Weighted clusters for the spin-1/2 Heisenberg model in a field on a bond-depleted triangular lattice, J = (1, 0.8, 0.3), h = 2

Spins 1/2 sit on an infinite triangular lattice with 1/3 of its bonds removed. Its 2D cell has four sites (A1, A2, B1, B2), and B1(1,0) is B1 shifted by (1,0) cells. Each cell's eight bonds form three symmetry classes:
class 1, J₁ = 1: A1–B2, A2–B1 (making dimers)
class 2, J₂ = 0.8: A1–B1, A1–B1(1,0), A2–B2, A2–B2(−1,0) (making chains)
class 3, J₃ = 0.3: A1–A2(0,−1), A1–A2(1,−1) (making chains)
H = Σ J Sᵢ·Sⱼ − h Σ Sᶻᵢ counts each bond once, with h = 2 and ħ = 1. Bound the ground-state energy per site, e.

Bounds are rounded outwards (lower ones down, upper ones up), and the levels in the term-by-term sum down; a tiny safety margin can shift even round values. Unless stated otherwise, gaps and percentages come from the printed numbers.

Let c₁, c₂, c₃ be the means of ⟨S·S⟩ over each class and m(A), m(B) those of ⟨Sᶻ⟩ over each letter's sites. Then e = 0.5 c₁ + 0.8 c₂ + 0.15 c₃ − m(A) − m(B). Let each bond take the field 0.625 |J| from an A site and (10/13)|J| from a B site. One bond splits by its total Sᶻ, with levels −0.25 ± √(0.5² + (15/208)²), −93/208, 197/208 in class 1; −0.2 ± √(0.4² + (3/52)²), −93/260, 197/260 in class 2; −0.225, 0.075, −0.1125, 0.2625 in class 3. Term by term, e ≥ −(1/2) × 0.7552 − 0.6042 − (1/2) × 0.225 = −1.0943.

Any state bounds e from above. These repeat a unit along the given cell vectors, perhaps with commuting or disjoint gates on top, so that interval arithmetic can evaluate them on the infinite lattice.
optimized unit | repeated by | e ≤
eight unentangled spins | (1,0) (0,2) | −0.7112
eight spins with 16 commuting gates exp(−iθSᶻSᶻ), one a bond, in local axes | (1,0) (0,2) | −0.7441
two 12-site clusters | (3,0) (1,2) | −0.7495
one 16-site cluster joined by two 4-site gates | (2,0) (1,−2) | −0.7553

For Anderson's cluster bound, spread one cell's total couplings, 2 for c₁, 3.2 for c₂, 0.6 for c₃, −4 for m(A) and −4 for m(B), over the matching terms in a cluster, to make an operator W. Averaged over its symmetry copies, ⟨W⟩ = 4e in the ground state, so e ≥ λ/4 for its lowest eigenvalue λ. The weights can be tuned, and other terms added with weights that cancel over equivalent places, since neither changes that average. These are six of 50 clusters tried with tuned weights, each the best trade-off of bound and simplicity in its size range, except V, picked as a weaker contrast:
I, a class-2 bond with four of its six neighbours: A1, B1, B2, A2, A2(0,−1), A1(−1,0)
II, A1 with its five neighbours and two further sites: A1, B2, A2(0,−1), A2(1,−1), B1, B1(1,0), A2, A2(1,0)
III, A1 with its five neighbours and four further sites: A1, B2, A2(0,−1), A2(1,−1), B1, B1(1,0), A2, A2(1,0), A1(1,0), A1(−1,0)
IV, a square with its eight neighbours: A1, B1, A2, B2, A1(0,1), A2(0,−1), A1(−1,0), A2(1,0), B1(1,0), B2(−1,0), A1(−1,1), A2(1,−1)
V, B1 with its three neighbours and eight further sites: B1, A2, A1, A1(−1,0), A2(0,−1), A1(0,1), A1(−1,1), B1(0,1), B2, B2(−1,0), B1(1,0), B1(−1,0)
VI, a square with its eight neighbours and two further sites: A1, B1, A2, B2, A1(0,1), A2(0,−1), A1(−1,0), A2(1,0), B1(1,0), B2(−1,0), A1(−1,1), A2(1,−1), A1(1,0), A2(−1,0)

The table has certified lower bounds on e, with the number of free weights in brackets. The gap is from a row's best bound to the best trial state's energy, relative to that energy's magnitude, 0.7553.
cluster | sites | bonds by class | equal weights | tuned weights | added pair terms | added three-site terms | gap | seconds
I | 6 | 2+3+2 | −0.8708 | −0.8044 (8) | −0.8010 (18) | −0.8002 (41) | 5.9% | 0.6
II | 8 | 3+4+2 | −0.9564 | −0.7892 (5) | −0.7879 (11) | −0.7879 (19) | 4.3% | 0.7
III | 10 | 3+6+4 | −0.8875 | −0.7787 (8) | −0.7752 (24) | −0.7743 (80) | 2.5% | 3
IV | 12 | 4+6+6 | −0.9852 | −0.7763 (9) | −0.7722 (41) | not run | 2.2% | 6
V | 12 | 3+8+4 | −0.9328 | −0.7801 (11) | −0.7755 (41) | −0.7745 (167) | 2.5% | 48
VI | 14 | 4+8+8 | −0.9531 | −0.7726 (12) | −0.7693 (62) | not run | 1.9% | 36
On VI, tuned weights close 91% of the gap from −0.9531 and added pair terms 1.7%.

Number the sites of IV from 1 to 12. Each row's terms share its weight evenly.
for | terms | equal weight | mean in a ground state of that W | tuned weight
c₁ | 1–4, 2–3 | 1 | −0.346 | 1.74
c₁ | 7–10, 8–9 | 1 | −0.420 | 0.26
c₂ | 1–2, 3–4 | 16/15 | −0.338 | 1.55
c₂ | 1–9, 3–10 | 16/15 | −0.383 | 0.74
c₂ | 2–7, 4–8 | 16/15 | −0.389 | 0.91
c₃ | 1–6, 3–5 | 0.2 | −0.264 | 0.3
c₃ | 1–12, 3–11 | 0.2 | −0.260 | 0.31
c₃ | 5–8, 6–7 | 0.2 | −0.289 | −0.01
m(A) | 1, 3 | −1 | −0.406 | −3.02
m(A) | 5, 6 | −1 | 0.488 | −0.13
m(A) | 7, 8 | −1 | −0.405 | −0.72
m(A) | 11, 12 | −1 | 0.496 | −0.13
m(B) | 2, 4 | −2 | 0.411 | −3.31
m(B) | 9, 10 | −2 | 0.416 | −0.69
Equal weights let m(A) be −0.406 on site 1 but 0.496 on the equivalent site 11. Tuning gives these two terms the weights −1.5 and −0.065, and both means become 0.223 in a mixture of the tuned W's lowest states. For total Sᶻ = 1, 2, 3, 4, 5, W's lowest levels are −3.0562, −3.0894, −3.1051, −3.0964, −3.0075, and no other sector goes below the least of them. With these rounded weights, interval Cholesky factorization proves W ≥ −3.1051, so e ≥ −0.7763.

That optimum still tells apart operators that the lattice makes equivalent. Added terms equalize the sets (a), (b) and (c) in turn, each the best of up to four tried, using three of the 32 further free weights.
set | added terms | mean just before its turn | weight
(a) | SˣSˣ + SʸSʸ on 1–7, 3–8 | 0.186 | −0.1
(a) | SˣSˣ + SʸSʸ on 5–11, 6–12 | 0.240 | 0.1
(b) | SˣSˣ + SʸSʸ on 2–6, 4–5 | 0.142 | −0.2
(b) | SˣSˣ + SʸSʸ on 9–12, 10–11 | 0.172 | 0.2
(c) | SˣSˣ + SʸSʸ on 2–12, 4–11 | 0.139 | −0.19
(c) | SˣSˣ + SʸSʸ on 5–10, 6–9 | 0.182 | 0.19
The 14 earlier weights are now 1.86, 0.14, 1.57, 0.7, 0.93, 0.3, 0.31, −0.01, −3.12, −0.11, −0.66, −0.11, −3.58, −0.42. With this rounding, W ≥ −3.0944, so e ≥ −0.7736, a gain of 0.0027. With unrounded weights, the three steps bring 40%, 21% and 39% of the gain. The table's −0.7722 comes from a separate certificate, with all 41 free weights tuned to seven decimals.

The best lower bound is the table's entry for VI with added pair terms, whose certificate isn't printed. So −0.7693 ≤ e ≤ −0.7553, which is 0.0441 to 0.0581 below the unentangled state's −0.7112. Diagonalizing 16 sites with periods (2,0) (0,2) gives an uncertified −0.7688.
uncertified mean | optimum of cluster VI | best trial state | difference × coefficient in e
c₁ | −0.1681 | −0.1598 | 0.0042
c₂ | −0.1464 | −0.1321 | 0.0114
c₃ | −0.1424 | −0.0939 | 0.0073
m(A) | 0.2369 | 0.2407 | −0.0038
m(B) | 0.3098 | 0.3149 | −0.0051
The last column adds up to 0.0140, which is cluster VI's gap.

Retuning cluster IV, without added terms, at other values of h gives these bounds, beside some of its uncertified means:
h | e ≥ | m(A) | m(B)
0.5 | −0.5513 | 0.01 | 0.08
1 | −0.5888 | 0.05 | 0.16
1.5 | −0.6629 | 0.13 | 0.23
2.5 | −0.9311 | 0.31 | 0.37
3 | −1.1376 | 0.50 | 0.50
4 | −1.6376 | 0.50 | 0.50
Used as a trial state at another h, the original ground state has energy e + (−0.5 m(A) − 0.5 m(B))(h − 2), which can't be below that row's bound. Since e ≤ −0.7553, h = 2.5 gives 0.5 m(A) + 0.5 m(B) ≤ (−0.9311 + 0.7553)/(−0.5) ≤ 0.352 and h = 1.5 gives 0.5 m(A) + 0.5 m(B) ≥ (−0.6629 + 0.7553)/0.5 ≥ 0.184.